Three strictly correlated electrons in a dot of 15 squares

In the continuous plane, the density ρ is constant on unit squares, listed with their lowest corners: A (0,0) 0.7, B (2,0) 0.05, C (3,0) 0.05, D (1,1) 0.15, E (2,1) 0.1, F (3,1) 0.05, G (1,2) 0.15, H (2,2) 0.2, J (3,2) 0.1, K (4,2) 0.05, L (1,3) 0.2, M (2,3) 0.7, P (3,3) 0.2, Q (2,4) 0.2, R (3,4) 0.1. Pairs at distance d repel with w = 1/d. V is the least mean repulsion of any plan, a joint distribution of the 3 positions with density ρ.

Bounds on V are rounded outwards (lower ones down, upper ones up). Gaps come from the printed numbers.

With ∫rρ = (6.2, 7.3) and ∫r²ρ = 40.30, the mean d² of a pair is at most (40.30 − 91.73/3) ≈ 9.72, which would need a fixed centre of mass. As w is falling and convex in d², V ≥ 0.962.

A plan on cell centres becomes a continuous one, with the same distances, when all particles slide together across their cells. This one gives V ≤ 1.306:
probability | cells | d² | repulsion, rounded
0.1 | AEM | 5, 13, 4 | 0.447 + 0.277 + 0.500 = 1.224
0.05 | AFM | 10, 13, 5 | 0.316 + 0.277 + 0.447 = 1.040
0.1 | AHM | 8, 13, 1 | 0.354 + 0.277 + 1.000 = 1.631
0.1 | AHQ | 8, 20, 4 | 0.354 + 0.224 + 0.500 = 1.078
0.1 | AJM | 13, 13, 2 | 0.277 + 0.277 + 0.707 = 1.261
0.2 | ALP | 10, 18, 4 | 0.316 + 0.236 + 0.500 = 1.052
0.05 | AMQ | 13, 20, 1 | 0.277 + 0.224 + 1.000 = 1.501
0.05 | BGM | 5, 9, 2 | 0.447 + 0.333 + 0.707 = 1.487
0.05 | CGM | 8, 10, 2 | 0.354 + 0.316 + 0.707 = 1.377
0.05 | DMQ | 5, 10, 1 | 0.447 + 0.316 + 1.000 = 1.763
0.1 | DMR | 5, 13, 2 | 0.447 + 0.277 + 0.707 = 1.431
0.05 | GKM | 9, 2, 5 | 0.333 + 0.707 + 0.447 = 1.487

For a lower bound, take any plan and round each coordinate up or down at random, independently and without bias, to a mesh of spacing h. That adds a variance of h²/6 on average, so if w″ ≤ κ the repulsion rises by at most κh²/6 for each pair and axis, or κh² in all. Lowering 1/d to (3c² − d²)/(2c³) for d < c makes κ = 2/c³. Whatever the plan, each cell's weight goes equally to its corners, giving node occupations m. So for any potential u on the nodes, the rounded plan costs at least the mesh bound, Σmu + min(repulsion − Σu), minimized over all their configurations. For h = 1 and c = 2.5, with an optimal u rounded:
y = 0, x = 0, 1, 2, 3, 4: m = 0.175, 0.175, 0.0125, 0.025, 0.0125; u = 0.037, 0.107, 0.125, 0.084, 0
y = 1, x = 0, 1, 2, 3, 4: m = 0.175, 0.2125, 0.075, 0.0625, 0.025; u = 0.142, 0.257, 0.303, 0.253, 0.113
y = 2, x = 1, 2, 3, 4, 5: m = 0.075, 0.15, 0.1125, 0.05, 0.0125; u = 0.367, 0.449, 0.374, 0.211, 0.061
y = 3, x = 1, 2, 3, 4, 5: m = 0.0875, 0.3125, 0.3, 0.0875, 0.0125; u = 0.367, 0.462, 0.431, 0.258, 0.081
y = 4, x = 1, 2, 3, 4: m = 0.05, 0.275, 0.3, 0.075; u = 0.26, 0.367, 0.356, 0.213
y = 5, x = 2, 3, 4: m = 0.05, 0.075, 0.025; u = 0.189, 0.183, 0.102
Rounded down, Σmu is 0.8897 and the minimum is 0.1500, with particles at (4, 1), (1, 2) and (3, 4).

Finer meshes, with upper bounds from sliding plans across cells of side h (the best of which stands for V in gap/V), give
h | nodes | c | mesh bound | κh², rounded up | V ≥ | V ≤ | gap/V | time
1 | 27 | 2.5 | 1.039 | 0.128 | 0.911 | 1.306 | 34% | 0.03 s
1/2 | 83 | 2.1 | 1.105 | 0.054 | 1.051 | 1.183 | 11% | 0.1 s
1/3 | 169 | 1.9 | 1.129 | 0.033 | 1.096 | 1.165 | 5.9% | 0.8 s
1/4 | 285 | 1.9 | 1.131 | 0.019 | 1.112 | 1.161 | 4.2% | 3 s

Averages over the finest plan (uncertified):
one electron in | the others' centre | nearest neighbour
A, around (0.5, 0.5) | (2.6, 3.3) | 3.0
B, around (2.5, 0.5) | (2.1, 3.3) | 2.8
C, around (3.5, 0.5) | (2.0, 2.9) | 2.8
D, around (1.5, 1.5) | (2.9, 3.5) | 2.2
E, around (2.5, 1.5) | (1.7, 2.8) | 2.1
F, around (3.5, 1.5) | (1.5, 2.5) | 2.3
G, around (1.5, 2.5) | (2.5, 2.1) | 1.9
H, around (2.5, 2.5) | (1.5, 2.3) | 1.8
J, around (3.5, 2.5) | (1.3, 2.2) | 1.9
K, around (4.5, 2.5) | (1.9, 2.6) | 2.4
L, around (1.5, 3.5) | (2.3, 2.0) | 1.8
M, around (2.5, 3.5) | (1.9, 1.9) | 1.9
P, around (3.5, 3.5) | (1.4, 1.9) | 1.8
Q, around (2.5, 4.5) | (1.7, 1.8) | 1.8
R, around (3.5, 4.5) | (1.7, 2.0) | 1.9